¹⁹⁸Pb in the i13/2–p3/2–f5/2–p1/2 shell model with a surface delta force

¹⁹⁸Pb is modelled as 16 neutrons outside an inert ¹⁸²Pb core, in the finite basis of the orbits 0i13/2, 2p3/2, 1f5/2 and 2p1/2 at ε = 0, 0.7, 1 and 1.6 MeV. They interact only through the surface delta force −4πA δ(Ω₁₂), with all radial integrals set to 1 and A = 0.15 MeV. Bound the ground-state energy E, the lowest of 262,147 levels.

After allowing for any numerical error, bounds are rounded outwards (lower ones down, upper ones up). Gaps come from the printed numbers, and each set of other percentages is rounded to sum to 100%, counting any unlisted rest.

Some diagonal elements of the interaction V, in MeV:
i13/2–i13/2, J = 0, 2, 4, 6, 8, 10, 12: −1.05, −0.26, −0.14, −0.09, −0.06, −0.04, −0.02
i13/2–p3/2, J = 5…8: −0.26, 0, −0.09, 0
i13/2–f5/2, J = 4…9: 0, −0.04, 0, −0.09, 0, −0.23
p3/2–p3/2, J = 0, 2: −0.30, −0.06
p3/2–f5/2, J = 1…4: 0, −0.05, 0, −0.17
f5/2–f5/2, J = 0, 2, 4: −0.45, −0.10, −0.04
Between J = 0 pairs in i13/2, p3/2, f5/2, p1/2, V ≈ [−1.05, −0.56, −0.69, −0.40; −0.56, −0.30, −0.37, −0.21; −0.69, −0.37, −0.45, −0.26; −0.40, −0.21, −0.26, −0.15].

Average over all determinants of (i13/2)¹⁴ (p3/2)². Pair counts times means of the unrounded V are 91·(−0.080769) for i13/2–i13/2, 28·(−0.075000) for i13/2–p3/2 and 1·(−0.100000) for p3/2–p3/2. With Σε = 1.4, this centroid gives E ≤ −8.14.

H is the sum over 120 pairs of V + (ε₁ + ε₂)/15, whose lowest eigenvalues are at least −1.892 (J = 0⁺), −0.683 (J = 2⁺), −0.294 (J = 4⁺), −0.260 (J = 5⁻) and −0.241 (J = 7⁻). So E ≥ 120·(−1.892) ≥ −227.04. By Yang's bound one pair state holds at most 16·12/(2·26) = 48/13 pairs, so filling the multiplets gives E ≥ (48/13)·(−1.892) + (240/13)·(−0.683) + (432/13)·(−0.294) + (528/13)·(−0.260) + 24·(−0.241) ≥ −45.71.

Minimizing ⟨H⟩ over two-body density matrices that obey necessary conditions gives a lower bound. Coupled to good angular momentum, the matrix has 67 entries. D, Q and G require ⟨O†O⟩ ≥ 0 for O = aa, a†a† and a†a, and T1 and T2 require ⟨O†O + OO†⟩ ≥ 0 for a†a†a† and a†a†a, in blocks labelled by the rank and parity of O. Where a row's optimum clearly violates a block not yet imposed, one is named.
conditions | blocks, largest size | E ≥ | gap | violated eigenvalue | time
D | 15, 6 | −226.926 | 10490% | G(1⁺): −9.1 | 20 ms
DQ | 30, 6 | −86.559 | 3696% | G(1⁺): −4.0 | 40 ms
DG | 35, 9 | −10.650 | 21% | Q(0⁺): −0.33 | 60 ms
DQG | 50, 9 | −10.437 | 11% | T2(1/2⁻): −0.064 | 80 ms
+T1 | 80, 16 | −10.437 | 11% | T2(1/2⁻): −0.061 | 0.2 s
+T2 | 115, 50 | −10.246 | 1.9% | – | 2 s
From above, Hartree–Fock (0.1 s) gives −8.238, seniority 0 (23 states, 9 ms) gives −10.180 and diagonalization in the better parity sector (131,161 states, 9 s) gives −10.206. So −10.246 ≤ E ≤ −10.206 MeV, with the lower bound from the +T2 row, whose own certificate isn't printed. Gaps to that upper bound are shares of 2.066 MeV, the trial state's gain below the centroid.

In the trial state, the DQG certificate's squares make up its gap of 0.231 MeV (Q 66%, G 29%, D 5%). Of its 20 G blocks, these matter most. Listed, from unrounded values, are the lowest eigenvalue at the DQ optimum, the MeV lost if the block is dropped, its squares' value in the trial state, and the main transitions in its leading square.
block | eigenvalue | loss | value | transitions
(1⁺) | −4.01 | 2.0 | 0.003 | 79% i13/2→i13/2, 8% p3/2→p3/2, 4% p1/2→p1/2
(3⁺) | −3.72 | 0.41 | 0.01 | 88% i13/2→i13/2
(4⁻) | −3.08 | 0.023 | 0.01 | 87% f5/2→i13/2, 13% i13/2→f5/2
(9⁺) | −2.75 | 0.016 | <0.001 | 100% i13/2→i13/2
(5⁻) | −3.08 | 0.016 | 0.01 | 59% p3/2→i13/2, 24% f5/2→i13/2, 15% i13/2→p3/2
(2⁺) | −3.72 | 0.013 | 0.01 | 29% p1/2→p3/2, 23% p1/2→f5/2, 22% f5/2→p3/2
(7⁻) | −3.31 | 0.013 | 0.01 | 61% p1/2→i13/2, 17% f5/2→i13/2, 11% p3/2→i13/2
(5⁺) | −3.45 | 0.0085 | 0.002 | 97% i13/2→i13/2

The orbits' occupations (uncertified), and the number of pairs in the fullest J = 0 state, with I the total spin:
optimum | i13/2 | p3/2 | f5/2 | p1/2 | pairs | ⟨I²⟩
DQ | 9.20 | 2.39 | 3.41 | 1.00 | 45.22 | −2109.0
DQG | 12.06 | 2.05 | 1.64 | 0.24 | 2.71 | 0.1
+T1 | 12.06 | 2.05 | 1.65 | 0.24 | 2.71 | 0.1
+T2 | 12.05 | 1.99 | 1.73 | 0.23 | 2.70 | 0.5
Hartree–Fock | 14.00 | 1.96 | 0.03 | 0.01 | 1.00 | 3.5
seniority 0 | 11.91 | 2.02 | 1.83 | 0.24 | 2.80 | 0
diagonalization | 11.99 | 1.99 | 1.78 | 0.24 | 2.74 | 0

With ⟨H⟩ ≤ −10.2 added, the last rung proves that the lowest state has, on average, 11.52 to 12.56 nucleons in i13/2, 1.56 to 2.41 in p3/2, 1.25 to 2.22 in f5/2 and 0.09 to 0.43 in p1/2. So i13/2 holds at least 1.44 fewer than the 14 of simple filling.